Two-sided bounds on the π ionization energies of 2-pyrimidinone

2-Pyrimidinone, C₄H₄N₂O, is the planar ring NH–C(O)–N–CH–CH–CH, numbered 1 to 6 in that order, with O7 on C2. The ring atoms lie on a circle in the yz plane, with z pointing from its centre to N1 and numbers increasing from +z towards +y, and outside bonds are radial. It has N1–C2 = 1.41, C2–N3 = 1.40, N3–C4 = 1.30, C4–C5 = 1.43, C5–C6 = 1.37, C6–N1 = 1.36, C2–O7 = 1.21, N–H = 1.01 and C–H = 1.09 Å. Ĥ is the Coulomb Hamiltonian of 8 π electrons (42 more are frozen) in 7 orbitals: π₁² π₂² π₃² π₄² of Hartree–Fock (RHF) in cc-pVDZ, and the 3 virtual π combinations closest to the STO-3G space. Its rounded integrals define a finite-basis problem, not the continuum one. Energies are in eV, with totals counted from E(RHF) = −337.586 Eh. The Fock levels are π₁ −16.97 (34% on N1), π₂ −13.41 (38% on O7), π₃ −12.71 (34% on C4), π₄ −9.13 (34% on C5), π₅ 4.48 (33% on C4), π₆ 6.81 (35% on C2) and π₇ 11.11 (22% on C2). Percentages are uncertified weights of orbitals on atoms and, below, of vectors in excitations i → a of the RHF determinant (only the largest are listed).

ψ is the lowest of 490 ¹A′ states (in Cs). Bound the vertical ionization energies I₁ ≤ I₂ ≤ …, counted within each symmetry, to ²A″ states of C₄H₄N₂O⁺ in the same orbitals, with trial spaces of up to n + 1 holes and n particles (1h, 2h1p, …) and sharp floors under higher levels. Bounds are rounded outwards. Widths are taken from the printed bounds; other table entries, intermediate steps and diagnostics use unrounded values.

As exceptions, the intervals for I + ε and comparisons between bounds come from the printed numbers. In the tables, the Ritz value θ₁ is an upper bound, and so is rounded up.

A converged Temple bound fixes ψ's energy at −1.8670. Counted from there, Ritz values θ_j are upper bounds on I_j. Let W be the Gram matrix of their residuals, with W₁₁ = σ₁². Let β_m be level m + 1, rounded down after an untimed diagonalization and proved by a Cholesky factorization, so that I_(m+1) ≥ β_m. If θ_m < β_m, the eigenvalues of the m×m matrix θ_j δ_jk − W_jk/√((β_m − θ_j)(β_m − θ_k)) are lower bounds on I₁ to I_m (Lehmann; Temple for m = 1).

²A″ has 784 states, beginning with 86% π₄ hole, 66% π₃ hole, 66% π₂ hole and 47% π₁ hole, and β₁ = 11.63, β₂ = 12.04 and β₃ = 14.39. The bare π₄ hole has θ = 9.126 + 1.867, and 32% of its variance is from 2h1p terms; its largest part is 8.0% π₃² π₄ → π₅². At 4h3p, θ₁ = 8.549, θ₂ = 11.683, W₁₁ = 2.436, W₂₂ = 2.213 and |W₁₂| = 0.6569. Temple gives I₁ ≥ 8.549 − 2.436/(11.63 − 8.549) ≈ 7.75. For m = 2 the diagonal is 8.549 − 2.436/3.491 = 7.85 and 11.683 − 2.213/0.357 = 5.48, and the coupling 0.6569/√(3.491×0.357) = 0.588, so I₁ ≥ 5.35 and I₂ ≥ 7.98.
space | size | ms | θ₁ | σ₁ | I₁ ≥ (m = 1) | I₁ ≥ (m = 2) | I₁ ≥ (m = 3) | I₂ without β₁ | I₃ without β₂
1h | 4 | 3 | 11.00 | 6.93 | −64.46 | – | – | ≤ 14.58 | ≤ 15.28
2h1p | 52 | 3 | 10.00 | 6.06 | −12.55 | – | −31.13 | [−15.69, 13.17] | [1.79, 13.63]
3h2p | 244 | 7 | 8.67 | 2.49 | 6.57 | −40.72 | 7.41 | [8.25, 11.90] | [8.77, 12.33]
4h3p | 540 | 32 | 8.55 | 1.56 | 7.75 | 5.35 | 8.11 | [10.86, 11.69] | [10.99, 12.11]
5h4p | 732 | 70 | 8.502 | 0.385 | 8.454 | 8.460 | 8.476 | [11.573, 11.638] | [11.94, 12.06]
6h5p | 780 | 75 | 8.5000 | 0.162 | 8.4915 | 8.4925 | 8.4954 | [11.6281, 11.6348] | [12.037, 12.050]
At 6h5p, m = 3 is 1.8 times as tight as Temple. At 3h2p, m = 2 is 24 times looser than Temple.

The best bounds, including those from β, compare with Koopmans' theorem (ε is the Fock level, as rounded) as follows, for the distinct tabulated levels enclosed to within 2 eV:
state | largest part | I | width/I | Koopmans' −ε | I + ε
1 ²A″ | 86% π₄ hole | [8.4954, 8.5000] | 0.054% | 9.13 | [−0.6346, −0.6300]
2 ²A″ | 66% π₃ hole | [11.63, 11.6348] | 0.041% | 12.71 | [−1.0800, −1.0752]
3 ²A″ | 66% π₂ hole | [12.04, 12.050] | 0.083% | 13.41 | [−1.370, −1.360]